Order of two Bloch levels at Γ in a hexagonal lattice with plane group p6mm

A particle in the infinite continuum has H = −∇² + V, with

V = 0.4 C₁
C₁ = cos x + cos y + cos(x − y)

The coordinates are the phases bᵢ·r of the cell's reciprocal basis, so ∇² = ∂x² + ∂x∂y + ∂y², with energies in units of ħ²b₁²/2m. Reciprocal vectors G = (h, j) have integer entries, and |G|² = h² + hj + j².

At Bloch vector k = (0, 0), sector A is even under (x, y) → (−x + y, y), and odd under (−x, −x + y). Sector B is odd under (y, x) and (−y, −x). Bound their lowest levels, E_A and E_B, and Δ = E_B − E_A.

Bounds are rounded outwards (lower ones down, upper ones up). Percentages, and bounds on Δ for this V, come from the printed numbers.

Term by term V ≥ −(0.4×3) = −1.2, and subdividing the cell proves V ≥ v = −0.601.

Sector A has symmetrized waves of kinetic energy 1, 4, 7, …, of which four are needed.

function | kinetic energy t | mean square
f₁ = sin x − sin y − sin(x − y) | 1 | 3/2
f₂ = sin 2x − sin 2y − sin(2x − 2y) | 4 | 3/2
f₃ = sin(3x − 2y) − sin(3x − y) + sin(2x − 3y) − sin(2x + y) − sin(x − 3y) + sin(x + 2y) | 7 | 3
f₄ = sin 3x − sin 3y − sin(3x − 3y) | 9 | 3/2

C₁f₁ = −f₁ + (1/2) f₂
Vf₁ = −0.4 f₁ + 0.2 f₂
C₁f₂ = (1/2) f₁ − (1/2) f₃ + (1/2) f₄
Vf₂ = 0.2 f₁ − 0.2 f₃ + 0.2 f₄

So f₁ has energy θ = 1 − 0.4 = 0.6, and squared couplings (after normalization) w₂ = 0.2² = 0.04. Orthogonal to f₁ and f₂, H ≥ t + v ≥ 7 − 0.601 = 6.399. So E = 0.5882 is a lower bound if the Schur complement of H − E on f₁ and f₂ is nonnegative. Each other function lowers that by at most the product of its couplings over t + v − E, which leaves 3/2 × [[a, b], [b, c]], with
a = 0.0118
c = 3.4118 − 0.08/5.8108 − 0.04/7.8108 ≥ 3.39291
b = 0.2
As a > 0 and ac ≥ b², E_A ≥ 0.5882. From above, f₁ + u f₂ has energy (0.6 + 0.4 u + 4 u²)/(1 + u²), and u = −0.059 gives E_A ≤ 0.5883.

Sector B starts at t = 1, 3, 4, …, of which five are needed.

function | t | mean square
g₁ = cos x − cos y | 1 | 1
g₂ = cos(2x − y) − cos(x − 2y) | 3 | 1
g₃ = cos 2x − cos 2y | 4 | 1
g₄ = cos(3x − y) − cos(x − 3y) | 7 | 1
g₅ = cos(3x − 2y) − cos(2x − 3y) | 7 | 1

C₁g₁ = −(1/2) g₁ + (1/2) g₂ + (1/2) g₃
Vg₁ = −0.2 g₁ + 0.2 g₂ + 0.2 g₃
C₁g₂ = (1/2) g₁ + (1/2) g₃ + (1/2) g₄ + (1/2) g₅
Vg₂ = 0.2 g₁ + 0.2 g₃ + 0.2 g₄ + 0.2 g₅

Here θ = 1 − 0.2 = 0.8, and w₂ = 0.2² = 0.04 and w₃ = 0.2² = 0.04. Keeping g₁ and g₂, with E = 0.7692 below 4 − 0.601:
a = 0.0308 − 0.04/2.6298 ≥ 0.01558
c = 2.2308 − 0.04/2.6298 − 0.08/5.6298 ≥ 2.20137
|b| = |0.2 − 0.04/2.6298| ≤ 0.18479
As a > 0 and ac ≥ b², E_B ≥ 0.7692. From above, g₁ + u g₂ has energy (0.8 + 0.4 u + 3 u²)/(1 + u²), and u = −0.09 gives E_B ≤ 0.7820.

So far 0.1809 ≤ Δ ≤ 0.1938, which already puts A lower. Now let P project on a sector's n functions of least kinetic energy, listed above or not. Ritz's upper bound ignores the rest. Schur's lower bound keeps the couplings to them, but lowers V to −0.601 among them. Aronszajn's lowers W = V + 0.601 ≥ 0 to WP(PWP)⁻¹PW, and also bounds the second level, which Temple's inequality needs.

sector | n | Ritz (upper) | Schur | Aronszajn | Temple | (upper − best lower)/splitting | time
A | 1 | 0.600 | 0.585 | 0.586 | 0.586 | 7.6% | 3 ms
A | 3 | 0.588232 | 0.588215 | 0.588216 | 0.588195 | 0.0087% | 3 ms
A | 7 | 0.58821699 | 0.58821698 | 0.58821698 | 0.58821698 | 5.5×10⁻⁶% | 3 ms
B | 1 | 0.800 | 0.760 | 0.763 | 0.753 | 20% | 3 ms
B | 3 | 0.77173 | 0.77149 | 0.77150 | 0.77111 | 0.13% | 3 ms
B | 7 | 0.77152273 | 0.77152237 | 0.77152237 | 0.77152091 | 0.00020% | 3 ms

Hence 0.18330538 ≤ Δ ≤ 0.18330575, and A is lower. Among all the levels at this k (uncertified), E_A is band 2 and E_B is shared by bands 3 and 4.

First-order perturbation theory gives Δ = 0.2. Second order gives 0.6 − 0.04/3 ≈ 0.586667 for A, which is provably too low, by about 0.85% of |Δ|. For B it gives 0.8 − 0.04/2 − 0.04/3 ≈ 0.766667, which is provably too low, by about 2.6% of |Δ|.

With λV in place of V, the two unrounded second-order sums predict Δ ≈ 0.2 λ − 0.02 λ².

λ | predicted | certified Δ
−1 | −0.220 | [−0.225, −0.224]
0.25 | 0.0488 | [0.0488, 0.0489]
0.5 | 0.0950 | [0.0954, 0.0955]
1 | 0.180 | [0.183, 0.184]
2 | 0.320 | [0.343, 0.344]
4 | 0.480 | [0.626, 0.627]